Temple and Schur bounds for Mn₅ as a 5-site fragment of the triangular lattice

Sites 1, 2, 3 are Mn⁴⁺ (s = 3/2); site 4 is Mn³⁺ (s = 2); site 5 is Mn²⁺ (s = 5/2). H = Σ J Sᵢ·Sⱼ over 5 bonds (model values, cm⁻¹):
J = 20 on 1–4
J = 18 on 1–3, 3–4
J = 8 on 2–5
J = 2 on 4–5
Bound E(S), the lowest energy of total spin S, and find the ground state's spin.

Bounds are rounded outwards (lower ones down, upper ones up), and the squared elements w and the terms of Schur's sum are rounded up. Errors and differences come from the printed numbers.

With S(…) summing spins, H is H₀ = 20 S₁·S₄ + 18 S(1,4)·S₃ + 8 S₂·S₅ plus V = 2 S₄·S₅. If S(1,4), S(1,3,4) and S(2,5) have spins a, b and c, H₀ has Kambe's levels ε = a(a+1) + 9 b(b+1) + 4 c(c+1) − 181.25. Also 2 S₄·S₅ ≥ −2×2×(5/2 + 1) = −14.

By Weyl, a sector's nth level is at least its nth ε − 14; ρ is this bound for n = 2. Its first Kambe state has ⟨H⟩ = η ≥ E, where each bond of V adds J × projection factors × the dot product of the groups it joins. V's squared elements w to other states follow from 6j symbols, and only nonzero ones are listed. Temple gives E ≥ η − Σw/(ρ − η) if η < ρ. The Schur complement gives E ≥ L if L < ρ and Σ w/(ε − 14 − L) ≤ η − L.

S = 1, 33 multiplets: (a, b, c) = (3/2, 0, 1) at ε = −169.5, (1/2, 1, 1) at −154.5, (3/2, 1, 1) at −151.5, (5/2, 1, 1) at −146.5, …
  η = −169.5 + 0 = −169.5, and ρ = −168.5.
  To (1/2, 1, 1) at −154.5: w = 2²×49/16 = 12.25
  To (3/2, 1, 1) at −151.5: w = 2²×49/10 = 19.6
  To (5/2, 1, 1) at −146.5: w = 2²×343/80 = 17.15
  To (1/2, 1, 2) at −138.5: w = 2²×21/16 = 5.25
  To (3/2, 1, 2) at −135.5: w = 2²×21/10 = 8.4
  To (5/2, 1, 2) at −130.5: w = 2²×147/80 = 7.35
  Temple: E ≥ −169.5 − 70/1 ≥ −239.50, worse than Weyl's −183.5.
  Schur: L = −175.28 works, as 12.25/6.78 + 19.6/9.78 + 17.15/14.78 + 5.25/22.78 + 8.4/25.78 + 7.35/30.78 ≤ 1.807 + 2.005 + 1.161 + 0.231 + 0.326 + 0.239 = 5.769 ≤ 5.78.

S = 2, 46 multiplets: (a, b, c) = (1/2, 1, 1) at ε = −154.5, (3/2, 0, 2) at −153.5, (3/2, 1, 1) at −151.5, (5/2, 1, 1) at −146.5, …
  η = −154.5 + 2×(−1/2)×(7/4) = −156.25, and ρ = −167.5.
  To (3/2, 0, 2) at −153.5: w = 2²×63/80 = 3.15
  To (3/2, 1, 1) at −151.5: w = 2²×245/128 < 7.657
  To (1/2, 1, 2) at −138.5: w = 2²×189/320 = 2.3625
  To (3/2, 1, 2) at −135.5: w = 2²×189/128 < 5.907
  To (1/2, 2, 1) at −118.5: w = 2²×441/64 < 27.57
  To (3/2, 2, 1) at −115.5: w = 2²×441/128 < 13.79
  To (1/2, 2, 2) at −102.5: w = 2²×441/320 = 5.5125
  To (3/2, 2, 2) at −99.5: w = 2²×441/640 < 2.757
  Temple fails, as η ≥ ρ.
  Schur: L = −167.97 works, as 3.15/0.47 + 7.657/2.47 + 2.3625/15.47 + 5.907/18.47 + 27.57/35.47 + 13.79/38.47 + 5.5125/51.47 + 2.757/54.47 ≤ 6.703 + 3.1 + 0.153 + 0.32 + 0.778 + 0.359 + 0.108 + 0.051 = 11.572 ≤ 11.72.

S = 0, 12 multiplets: (a, b, c) = (1/2, 1, 1) at ε = −154.5, (3/2, 1, 1) at −151.5, (5/2, 1, 1) at −146.5, (1/2, 2, 2) at −102.5, …
  η = −154.5 + 2×(−1/2)×(7/4)×(−2) = −151, and ρ = −165.5.
  To (3/2, 1, 1) at −151.5: w = 2²×245/32 = 30.625
  To (1/2, 2, 2) at −102.5: w = 2²×63/16 = 15.75
  To (3/2, 2, 2) at −99.5: w = 2²×63/32 = 7.875
  Temple fails, as η ≥ ρ.
  Schur: L = −167.42 works, as 30.625/1.92 + 15.75/50.92 + 7.875/53.92 ≤ 15.951 + 0.31 + 0.147 = 16.408 ≤ 16.42.

Diagonalization certifies −172.5661 ≤ E(1) ≤ −172.5660. Errors from that upper end, relative to η − E ≈ −169.5 + 172.566 = 3.066, with Schur and Ritz keeping the lowest Kambe states exactly:
  Weyl: ≥ −183.5 (357%)
  Temple: ≥ −239.50 (2183%)
  1 state: ≥ −175.28 (89%), ≤ −169.5 (100%)
  2 states: ≥ −174.75 (71%), ≤ −170.20 (77%)
  3 states: ≥ −173.20 (21%), ≤ −171.49 (35%)
  5 states: ≥ −172.75 (6.0%), ≤ −172.14 (14%)
  9 states: ≥ −172.578 (0.39%), ≤ −172.502 (2.1%)
  16 states: ≥ −172.5662 (<0.01%), ≤ −172.5645 (0.049%)
Second-order perturbation theory, −169.5 − 12.25/15 − 19.6/18 − 17.15/23 − 5.25/31 − 8.4/34 − 7.35/39 ≈ −172.76, is too low by 6.3% of η − E.

For other spins Weyl gives E(3) ≥ −152.5 from (1/2, 1, 2), E(4) ≥ −128.5 from (1/2, 1, 3), E(5) ≥ −96.5 from (1/2, 1, 4), and no less for the rest. So S = 1 is lowest, by between −167.97 + 172.566 = 4.596 and −156.25 + 172.5661 = 16.3161 cm⁻¹.